A dodecomino in the magnetic field B = 2

■ ■ · ·
■ ■ ■ ·
■ ■ ■ ■
■ ■ ■ ·

These unit squares have the origin at the picture's lower left corner. Bound the lowest eigenvalue λ₁ of the continuum (−i∇ − A)², with curl A = B and hard walls.

Bounds, including that on |A|, are rounded outwards (lower ones down, upper ones up). Percentages come from the printed bounds.

The flux is 2×12/2π = 3.82 quanta. Take A = B(−0.5y + 1, 0.5x − 0.8).

hull corner | A/B | squared
(0, 4) | (−1, −0.8) | 1.64
(0, 0) | (1, −0.8) | 1.64
(3, 0) | (1, 0.7) | 1.49
(4, 1) | (0.5, 1.2) | 1.69
(4, 2) | (0, 1.2) | 1.44
(2, 4) | (−1, 0.2) | 1.04

So |A| ≤ 1.3B, and by the triangle inequality no √λₙ moves faster than 1.3 per unit of B. If the bound so carried for level n exceeds Ritz value n − 1, Lehmann–Goerisch restores tight lower bounds below n. Each step thus spends at least one level. At B = 0, where Lehmann–Goerisch starts the chain from Liu's bound on a higher level, 1.8857 ≤ λ₁ ≤ 1.8859. Each row carries one bound to the next field, checks it against the Ritz value below it, and encloses λ₁ there.

at the old B | new B | carried bound | Ritz | λ₁
λ₂₉ ≥ 39.09 | 0.06 | (√39.09 − 0.078)² ≥ 38.12 | λ₂₈ ≤ 37.40 | 1.886 to 1.887
λ₂₈ ≥ 37.06 | 0.18 | (√37.06 − 0.156)² ≥ 35.18 | λ₂₇ ≤ 34.60 | 1.891 to 1.892
λ₂₇ ≥ 34.30 | 0.2 | (√34.30 − 0.026)² ≥ 33.99 | λ₂₆ ≤ 33.55 | 1.892 to 1.893
λ₂₅ ≥ 32.64 | 0.24 | (√32.64 − 0.052)² ≥ 32.04 | λ₂₄ ≤ 31.60 | 1.895 to 1.896
λ₂₃ ≥ 31.10 | 0.3 | (√31.10 − 0.078)² ≥ 30.23 | λ₂₂ ≤ 29.58 | 1.900 to 1.901
λ₂₂ ≥ 29.39 | 0.36 | (√29.39 − 0.078)² ≥ 28.55 | λ₂₁ ≤ 28.14 | 1.907 to 1.908
λ₂₁ ≥ 27.98 | 0.42 | (√27.98 − 0.078)² ≥ 27.16 | λ₂₀ ≤ 26.81 | 1.915 to 1.916
λ₂₀ ≥ 26.59 | 0.46 | (√26.59 − 0.052)² ≥ 26.05 | λ₁₉ ≤ 25.70 | 1.920 to 1.922
λ₁₉ ≥ 25.55 | 0.52 | (√25.55 − 0.078)² ≥ 24.76 | λ₁₈ ≤ 24.41 | 1.930 to 1.931
λ₁₇ ≥ 23.72 | 0.66 | (√23.72 − 0.182)² ≥ 21.98 | λ₁₆ ≤ 21.87 | 1.958 to 1.959
λ₁₆ ≥ 21.64 | 0.7 | (√21.64 − 0.052)² ≥ 21.15 | λ₁₅ ≤ 20.94 | 1.967 to 1.968
λ₁₅ ≥ 20.86 | 0.82 | (√20.86 − 0.156)² ≥ 19.45 | λ₁₄ ≤ 19.17 | 1.996 to 1.998
λ₁₃ ≥ 18.57 | 0.92 | (√18.57 − 0.13)² ≥ 17.46 | λ₁₂ ≤ 17.37 | 2.025 to 2.026
λ₁₂ ≥ 17.30 | 1.06 | (√17.30 − 0.182)² ≥ 15.81 | λ₁₁ ≤ 15.73 | 2.070 to 2.071
λ₁₁ ≥ 15.66 | 1.14 | (√15.66 − 0.104)² ≥ 14.84 | λ₁₀ ≤ 14.63 | 2.098 to 2.100
λ₁₀ ≥ 14.58 | 1.24 | (√14.58 − 0.13)² ≥ 13.60 | λ₉ ≤ 13.41 | 2.137 to 2.138
λ₉ ≥ 13.36 | 1.36 | (√13.36 − 0.156)² ≥ 12.24 | λ₈ ≤ 12.13 | 2.187 to 2.188
λ₈ ≥ 12.10 | 1.52 | (√12.10 − 0.208)² ≥ 10.69 | λ₇ ≤ 10.58 | 2.259 to 2.260
λ₆ ≥ 10.44 | 1.86 | (√10.44 − 0.442)² ≥ 7.779 | λ₅ ≤ 7.727 | 2.437 to 2.438
λ₅ ≥ 7.682 | 1.9 | (√7.682 − 0.052)² ≥ 7.396 | λ₄ ≤ 7.334 | 2.460 to 2.461
λ₄ ≥ 7.290 | 2 | (√7.290 − 0.13)² ≥ 6.604 | λ₃ ≤ 5.222 | 2.51941 to 2.51957

After 21 steps with 1431 quintic functions (9.5 s), 2.51941 ≤ λ₁ ≤ 2.51957, a width of 0.025% of the magnetic shift, which is about 2.51957 − 1.8857 = 0.63387. Also 3.650 ≤ λ₂ ≤ 3.652 and 5.219 ≤ λ₃ ≤ 5.222. The Landau bound λ₁ ≥ B reaches 79% of λ₁, and the diamagnetic bound, which is the field-free 1.8857, reaches 75%. Uncertified, the field-free state has the position covariance C ≈ [0.319, −0.054; −0.054, 0.417], so its shift B² det C/tr C ≈ 0.707 in the best linear gauge is 1.12 times the true one.